Counting the bound states of a sech-type well on the line

(a) A particle on the line has H = −d²/dx² + V with V = −8 sech²x − 2 sech⁴x (ħ²/2m = 1). How many levels E₀ < E₁ < … lie below the continuum among even states? Also enclose the highest of them.
(b) As in (a), with V = −8 sech²x − 4 sech⁴x.
(c) As in (a), with V = −8 sech²x − 6 sech⁴x.

Bounds are rounded outwards (lower ones down, upper ones up). Gaps and percentages come from the rounded numbers as printed.

(a) All levels below are those among even states. Put y = sech²x ∈ (0, 1], so that y′ = −2y tanh x, tanh²x = 1 − y and V = −8y − 2y². The continuum starts at 0, which is also the min–max value of any level that doesn't exist.

The Pöschl–Teller potential V₀ = −12y has levels eₙ = −(3 − 2n)² for n < 3/2, and a continuum from 0. Since
  V − V₀ = 4y − 2y² = y(4 − 2y) ≥ 0
min–max gives E₂ ≥ 0. So there are at most two levels among even states.

Take φ = (sech x)^(1/2) and the orthogonal χ = (y − 1/2)φ. Matrix elements are taken as (g, Hh) = ∫(g′h′ + Vgh). Averaging over the normalized φ², ⟨yⁿ⁺¹⟩/⟨yⁿ⟩ = (2n + 1)/(2(n + 1)), so ⟨y⟩ = 1/2, ⟨y²⟩ = 3/8, ⟨y³⟩ = 5/16 and ⟨y⁴⟩ = 35/128. Then
  (φ, Hφ) = ⟨1/4 − 33y/4 − 2y²⟩ = 1/4 − 33/8 − 3/4 = −37/8
  (φ, Hχ) = ⟨−1/8 + 43y/8 − 33y²/4 − 2y³⟩ = −1/8 + 43/16 − 99/32 − 5/8 = −37/32
  (χ, Hχ) = ⟨1/16 − 53y/16 + 15y² − 49y³/4 − 2y⁴⟩ = 1/16 − 53/32 + 45/8 − 245/64 − 35/64 = −11/32
  ‖χ‖² = ⟨1/4 − y + y²⟩ = 1/4 − 1/2 + 3/8 = 1/8
The Ritz values solve (E + 37/8)(E + 11/4) = 1369/128, so E₀ ≤ −59/16 − √((15/16)² + 1369/128) < −7.089 and E₁ ≤ −59/16 + √((15/16)² + 1369/128) = √2963/16 − 59/16 < −0.285. That is below 0, so the count among even states is exactly two.

The Pöschl–Teller potential V₀ = −999y/100 has levels eₙ = −(27/10 − 2n)² for n < 27/20, and a continuum from 0. Since
  V − V₀ + 1/100 = 1/100 + 199y/100 − 2y² = (1 − y)(1/100 + 2y) ≥ 0
min–max gives E₁ ≥ −49/100 − 1/100 = −1/2.

So −0.500 ≤ E₁ ≤ −0.285, a gap of 74% of its binding energy. Numerically (uncertified) E₁ ≈ −0.2917. On the same scale the lower bound misses it by 71%, and the upper by 2.3%.

(b) Put y = sech²x ∈ (0, 1], so that y′ = −2y tanh x, tanh²x = 1 − y and V = −8y − 4y².

The Pöschl–Teller potential V₀ = −12y has levels eₙ = −(3 − 2n)² for n < 3/2, and a continuum from 0. Since
  V − V₀ = 4y − 4y² = 4y(1 − y) ≥ 0
min–max gives E₂ ≥ 0. So there are at most two levels among even states.

Take φ = (sech x)^(2/3) and the orthogonal χ = (y − 4/7)φ. Averaging over the normalized φ², ⟨yⁿ⁺¹⟩/⟨yⁿ⟩ = 2(3n + 2)/(6n + 7), so ⟨y⟩ = 4/7, ⟨y²⟩ = 40/91, ⟨y³⟩ = 640/1729 and ⟨y⁴⟩ = 2816/8645. Then
  (φ, Hφ) = ⟨4/9 − 76y/9 − 4y²⟩ = 4/9 − 304/63 − 160/91 = −1676/273
  (φ, Hχ) = ⟨−16/63 + 416y/63 − 472y²/63 − 4y³⟩ = −16/63 + 1664/441 − 18880/5733 − 2560/1729 = −1168/931
  (χ, Hχ) = ⟨64/441 − 704y/147 + 832y²/49 − 664y³/63 − 4y⁴⟩ = 64/441 − 2816/1029 + 2560/343 − 424960/108927 − 11264/8645 = −140736/423605
  ‖χ‖² = ⟨16/49 − 8y/7 + y²⟩ = 16/49 − 32/49 + 40/91 = 72/637
The Ritz values solve (E + 1676/273)(E + 5864/1995) = 2216864/159201, so E₀ ≤ −5606/1235 − √((41494/25935)² + 2216864/159201) < −8.599 and E₁ ≤ −5606/1235 + √((41494/25935)² + 2216864/159201) < −0.479. That is below 0, so the count among even states is exactly two.

With the same comparison to V₀ = −12y, min–max gives E₁ ≥ −1.

So −1.000 ≤ E₁ ≤ −0.479, a gap of 105% of its binding energy. Numerically (uncertified) E₁ ≈ −0.4971. On the same scale the lower bound misses it by 101%, and the upper by 3.6%.

(c) Put y = sech²x ∈ (0, 1], so that y′ = −2y tanh x, tanh²x = 1 − y and V = −8y − 6y².

The Pöschl–Teller potential V₀ = −63y/4 has levels eₙ = −(7/2 − 2n)² for n < 7/4, and a continuum from 0. Since
  V − V₀ = 31y/4 − 6y² = y(31/4 − 6y) ≥ 0
min–max gives E₂ ≥ 0. So there are at most two levels among even states.

Take φ = sech x and the orthogonal χ = (y − 2/3)φ. Averaging over the normalized φ², ⟨yⁿ⁺¹⟩/⟨yⁿ⟩ = 2(n + 1)/(2n + 3), so ⟨y⟩ = 2/3, ⟨y²⟩ = 8/15, ⟨y³⟩ = 16/35 and ⟨y⁴⟩ = 128/315. Then
  (φ, Hφ) = ⟨1 − 9y − 6y²⟩ = 1 − 6 − 16/5 = −41/5
  (φ, Hχ) = ⟨−2/3 + 9y − 7y² − 6y³⟩ = −2/3 + 6 − 56/15 − 96/35 = −8/7
  (χ, Hχ) = ⟨4/9 − 8y + 21y² − 9y³ − 6y⁴⟩ = 4/9 − 16/3 + 56/5 − 144/35 − 256/105 = −76/315
  ‖χ‖² = ⟨4/9 − 4y/3 + y²⟩ = 4/9 − 8/9 + 8/15 = 4/45
The Ritz values solve (E + 41/5)(E + 19/7) = 720/49, so E₀ ≤ −191/35 − √((96/35)² + 720/49) < −10.170 and E₁ ≤ −191/35 + √((96/35)² + 720/49) < −0.743. That is below 0, so the count among even states is exactly two.

The Pöschl–Teller potential V₀ = −221y/16 has levels eₙ = −(13/4 − 2n)² for n < 13/8, and a continuum from 0. Since
  V − V₀ + 1/5 = 1/5 + 93y/16 − 6y² = (1 − y)(3/16 + 6y) + 1/80 ≥ 0
min–max gives E₁ ≥ −25/16 − 1/5 = −141/80.

So −1.763 ≤ E₁ ≤ −0.743, a gap of 135% of its binding energy. Numerically (uncertified) E₁ ≈ −0.7573. On the same scale the lower bound misses it by 133%, and the upper by 1.9%.